Two-dimensional H in an anisotropic trap: finding a lower bound with a short, complete proof

An electron moves in the xz plane at distance r from a charge 1 fixed at the origin, and at distance ρ from the z axis. A harmonic trap centred on the origin has frequency 0.8 along z and 3 across. E is the ground-state energy. In atomic units
  H = −∇²/2 + V, with V = −1/r + 9ρ²/2 + 8z²/25.
A large variational calculation gives a computed E, which guides the searches but is not used in the proofs. The task is to prove a lower bound without a basis set, and to find an upper bound.

The configurations are 0 ≤ ρ ≤ r, and V = −1/r + 8r²/25 + 209ρ²/50. The lowest state is unique and has no nodes, so it is a function of r and ρ². With Δ = ∇², off the axis,
  |∇r|² = 1, |∇ρ|² = 1, ∇r·∇ρ = ρ/r, Δr = 1/r, Δρ = 0.

The local energy of φ = exp(−S) is
  W = Hφ/φ = V + ΔS/2 − |∇S|²/2.
For any state ψ of this form, integration by parts gives ⟨ψ|H − W|ψ⟩ = ∫|∇ψ − ψ∇φ/φ|²/2 ≥ 0, so E ≥ inf W (Barta's inequality). Here S must be finite inside the region. It may have cusps, but no kink across a line, which would add a delta function to W. To be checked by hand, the proof must be short, so allow at most 15 terms in the numerator of W minus a constant, as one fraction in r and ρ. Limits are for ε → 0⁺. Proved bounds are rounded outwards.

A beam search adds simple terms to S one at a time, within that limit, with constants sized from the variational calculation. At each step it keeps up to three forms of S, judged by their gap to the computed E and the length of the numerator, and in all it tries about 50. The steps below retrace the start of the winning form, and show in hindsight that all but the last fall short of the final bound. Each new term is compared with others that are picked afterwards, from those that do clearly worse, or from the best few of those that are too long for the search.

Start with S = αr, for which
  W = (α − 2)/(2r) − α²/2 + 8r²/25 + 209ρ²/50.
A search over simple configurations finds one that bounds inf W from above.
  At r = 0.2, ρ = 0 (along the axis), W is W₁ = −α²/2 + 5α/2 − 3117/625.
So inf W ≤ W₁ = −9311/5000 − (2α − 5)²/8. Whatever the coefficients, that is at most −1.86.

Some candidates for a term βf, with all the coefficients optimized (computed):
  f | terms in the numerator | best β | inf W
  ρ²/(1 + r)² | 20 | 0.25 | −1.87
  (r² − ρ²)²/r² | 12 | −0.041 | −1.94
  ρ²/r | 7 | 0.018 | −1.94
  ρ² | 5 | 0.46 | −1.75
  r² | 5 | 0.073 | −1.92
The winning form has f = ρ², for which Δf = 2, so that S = αr + βρ² and
  W = (α − 2)/(2r) + β − α²/2 − 2αβρ²/r + 8r²/25 + (209 − 100β²)ρ²/50.
A search over simple configurations finds one that bounds inf W from above.
  At r = 0.2, ρ = 0.2 (perpendicular to the axis), W is W₁ = −α²/2 − 2αβ/5 − 2β²/25 + 5α/2 + β − 241/50.
So inf W ≤ W₁ = −339/200 − (10α + 4β − 25)²/200. Whatever the coefficients, that is at most −1.69.

Some candidates for a term γf, with all the coefficients optimized (computed):
  f | terms in the numerator | best γ | inf W
  rρ²/(1 + r) | 17 | 0.86 | −1.53
  r²/(1 + r) | 14 | 0.23 | −1.64
  (r² − ρ²)²/r² | 12 | no gain (meaning under about 1% of what is left to gain)
  r² | 6 | 0.14 | −1.61
Another candidate within the limit, ln(0.2 + ρ²), does better at this step. But the winning form has f = r², for which Δf = 4, so that S = αr + βρ² + γr².
The winning form has one more term, ln(0.2 + ρ²), which raises inf W to about −1.54 (computed). But no short proof is found beyond this step, so stop here.
This step's optimum has α ≈ 2.00, β ≈ 0.394 and γ ≈ 0.143. To leave room to round the coefficients, aim for E ≥ −1.64. The best bound proved along the way is E ≥ −1.55, with S = 2r + 11ρ²/15 + r²/10 − ln(0.2 + ρ²)/15, but its proof is not short enough to check by hand.

Round the coefficients to fractions one at a time, optimizing the rest again. Repeat with larger denominators, and keep the shortest proof found. With S = 2r + 2ρ²/5 + 2r²/15,
  ∂S/∂r = 2 + 4r/15
  ∂S/∂ρ = 4ρ/5
  ΔS = 2/r + 4/3
Multiply W + 1.64 by D = 450r, which is positive, one part at a time:
  D(V + 1.64) = −450 + 738r + 144r³ + 1881rρ²
  DΔS/2 = 450 + 300r
  D|∇S|²/2 = 4r(15 + 2r)² + 48ρ²(15 + 2r) + 144rρ²
    = 900r + 240r² + 720ρ² + 16r³ + 240rρ²
  N = D(W + 1.64) = 138r − 240r² − 720ρ² + 128r³ + 1641rρ²
Put ρ = rv, with r ≥ 0 and 0 ≤ v ≤ 1. Then
  N = 138r − 240r² + 128r³ − 720r²v² + 1641r³v²
Rounding each coefficient down gives N ≥ 2Q, where
  Q = rQ₁
  Q₁ = 69 − 120r + 64r² − 360rv² + 820r²v²
    Its terms come closest to cancelling near r = 0.28, v² = 1, so try simple squares, including some that are small there, and choose among them by linear programming:
    = 69v²(2 − 7r)²/4 + 60(1 − r)²(1 − v²) + 9(1 − v²) + 4r² + 3rv² + 139r²v²/4
In the final forms, every term is a product of squares and of factors that are nonnegative in the allowed ranges, so W ≥ −1.64 everywhere, and E ≥ −1.64.

For an upper bound, try ψ = P exp(−S), with S = αr and P a polynomial. With the parameters optimized (computed), a constant polynomial gives −1.297.
For one more term in it, eight candidates are tried. The best, and a few of those that do clearly worse, would give:
  rρ²: −1.352
  ρ²: −1.380
  r⁴: −1.322
Keep ρ².
The other seven are tried for the next term, and are listed in the same way:
  r: −1.403
  r⁴: −1.384
  ρ⁴: −1.396
  r³: −1.381
Keep r.

Take S = 3r and P = 4 − 4ρ² + 5r. By the variational principle E ≤ ⟨WP² + |∇P|²/2⟩/⟨P²⟩, where ⟨X⟩ is the mean of X with weight exp(−2S). Here
  W = V + ΔS/2 − |∇S|²/2 = 1/(2r) − 9/2 + 8r²/25 + 209ρ²/50
  P² = 16 + 40r + 25r² − 32ρ² − 40rρ² + 16ρ⁴
  |∇P|²/2 = 25/2 − 40ρ²/r + 32ρ²
Averaged over directions, ρ² → r²/2, ρ⁴ → 3r⁴/8 and ρ⁶ → 5r⁶/16. The radial integral has the weight r, with r from 0 to ∞. Every integrand is then a polynomial times an exponential, and ∫rⁿ exp(−kr) = n!/kⁿ⁺¹.
With the exact means, ⟨P²⟩ = 175/6 and ⟨WP² + |∇P|²/2⟩ ≈ −40.918, which proves E ≤ −1.402.

Together, −1.64 ≤ E ≤ −1.402, a window of 0.238.